Two-sided bounds on the ionization energies of HPS

HPS lies in the yz plane, with z pointing from P to S and H on the +y side. It has P–H = 1.46 Å, P–S = 1.95 Å and ∠HPS = 103°. Ĥ is the Coulomb Hamiltonian of 12 electrons (20 more are frozen) in 9 orbitals: 9a′² 10a′² 11a′² 12a′² 3a″² 13a′² of Hartree–Fock (RHF) in cc-pVDZ, and the 3 virtual combinations closest to the STO-3G space. Its rounded integrals define a finite-basis problem, not the continuum one. Energies are in eV, with totals counted from E(RHF) = −738.831 Eh. The Fock levels are 9a′ −27.15 (62% on S), 10a′ −20.33 (47% on P), 11a′ −14.39 (39% on P), 12a′ −12.19 (51% on P), 3a″ −11.00 (63% on S), 13a′ −9.46 (71% on S), 4a″ 1.93 (63% on P), 14a′ 9.79 (57% on P) and 15a′ 10.59 (52% on P). Percentages are uncertified weights of orbitals on atoms and, below, of vectors in excitations i → a of the RHF determinant (only the largest are listed).

ψ is the lowest of 1316 ¹A′ states (in Cs). Bound the vertical ionization energies I₁ ≤ I₂ ≤ …, counted within each symmetry, to ²A′ and ²A″ states of HPS⁺ in the same orbitals, with trial spaces of up to n + 1 holes and n particles (1h, 2h1p, …) and sharp floors under higher levels. Bounds are rounded outwards. Widths are taken from the printed bounds; other table entries, intermediate steps and diagnostics use unrounded values.

As exceptions, the intervals for I + ε and comparisons between bounds come from the printed numbers. In the tables, the Ritz value θ₁ is an upper bound, and so is rounded up.

A converged Temple bound fixes ψ's energy at −1.9506. Counted from there, Ritz values θ_j are upper bounds on I_j. Let W be the Gram matrix of their residuals, with W₁₁ = σ₁². Let β_m be level m + 1, rounded down after an untimed diagonalization and proved by a Cholesky factorization, so that I_(m+1) ≥ β_m. If θ_m < β_m, the eigenvalues of the m×m matrix θ_j δ_jk − W_jk/√((β_m − θ_j)(β_m − θ_k)) are lower bounds on I₁ to I_m (Lehmann; Temple for m = 1).

²A′ has 3080 states, beginning with 90% 13a′ hole, 79% 12a′ hole, 48% 11a′ hole and 61% 3a″ 13a′ → 4a″, and β₁ = 11.26, β₂ = 13.21 and β₃ = 13.77. The bare 13a′ hole has θ = 9.458 + 1.951, and 29% of its variance is from 2h1p terms; its largest part is 9.7% 3a″² 13a′ → 4a″². At 3h2p, θ₁ = 8.979, θ₂ = 11.508, W₁₁ = 9.683, W₂₂ = 10.21 and |W₁₂| = 1.308. Temple gives I₁ ≥ 8.979 − 9.683/(11.26 − 8.979) ≈ 4.73. For m = 2 the diagonal is 8.979 − 9.683/4.231 = 6.69 and 11.508 − 10.21/1.702 = 5.51, and the coupling 1.308/√(4.231×1.702) = 0.487, so I₁ ≥ 5.33 and I₂ ≥ 6.86.
space | size | ms | θ₁ | σ₁ | I₁ ≥ (m = 1) | I₁ ≥ (m = 2) | I₁ ≥ (m = 3) | I₂ without β₁ | I₃ without β₂
1h | 5 | 26 | 11.41 | 8.93 | – | – | – | ≤ 14.15 | ≤ 16.34
2h1p | 67 | 26 | 10.29 | 6.83 | −37.46 | −96.02 | – | [−5.63, 12.80] | ≤ 14.65
3h2p | 422 | 41 | 8.98 | 3.11 | 4.73 | 5.33 | −33.34 | [6.86, 11.51] | [7.49, 13.53]
4h3p | 1322 | 350 | 8.83 | 1.63 | 7.73 | 8.20 | 8.26 | [9.84, 11.32] | [10.18, 13.26]
5h4p | 2411 | 2500 | 8.780 | 0.538 | 8.663 | 8.714 | 8.721 | [11.15, 11.27] | [12.79, 13.23]
6h5p | 2965 | 5100 | 8.7763 | 0.141 | 8.7681 | 8.7717 | 8.7722 | [11.2537, 11.2634] | [13.202, 13.218]
At 6h5p, m = 3 is 2.0 times as tight as Temple. At 3h2p, m = 3 is 10 times looser than Temple.

²A″ has 2968 states, beginning with 93% 3a″ hole, 77% 13a′² → 4a″, 83% 12a′ 13a′ → 4a″ and 79% 12a′ 13a′ → 4a″, and β₁ = 11.86, β₂ = 14.05 and β₃ = 15.29. The bare 3a″ hole has θ = 11.000 + 1.951, and 18% of its variance is from 2h1p terms; its largest part is 5.7% 12a′ 3a″² → 4a″ 14a′. At 3h2p, Temple gives I₁ ≥ 11.252 − 2.039²/(11.86 − 11.252) ≈ 4.41.
space | size | ms | θ₁ | σ₁ | I₁ ≥ (m = 1) | I₁ ≥ (m = 2) | I₁ ≥ (m = 3)
1h | 1 | 8 | 12.96 | 7.24 | – | – | –
2h1p | 47 | 22 | 12.46 | 6.46 | – | −100 | –
3h2p | 382 | 31 | 11.26 | 2.04 | 4.41 | −6.28 | −49.88
4h3p | 1282 | 250 | 11.20 | 1.32 | 8.55 | 10.25 | 10.75
5h4p | 2335 | 2100 | 11.169 | 0.253 | 11.076 | 11.146 | 11.153
6h5p | 2873 | 4200 | 11.1682 | 0.0970 | 11.1545 | 11.1648 | 11.1658
At 4h3p, m = 3 is 5.9 times as tight as Temple. At 3h2p, m = 3 is 8.9 times looser than Temple.

The best bounds, including those from β, compare with Koopmans' theorem (ε is the Fock level, as rounded) as follows, for the distinct tabulated levels enclosed to within 2 eV:
state | largest part | I | width/I | Koopmans' −ε | I + ε
1 ²A′ | 90% 13a′ hole | [8.7722, 8.7763] | 0.047% | 9.46 | [−0.6878, −0.6837]
1 ²A″ | 93% 3a″ hole | [11.1658, 11.1682] | 0.021% | 11.00 | [0.1658, 0.1682]
2 ²A′ | 79% 12a′ hole | [11.26, 11.2634] | 0.030% | 12.19 | [−0.9300, −0.9266]
3 ²A′ | 48% 11a′ hole | [13.21, 13.218] | 0.061% | – | –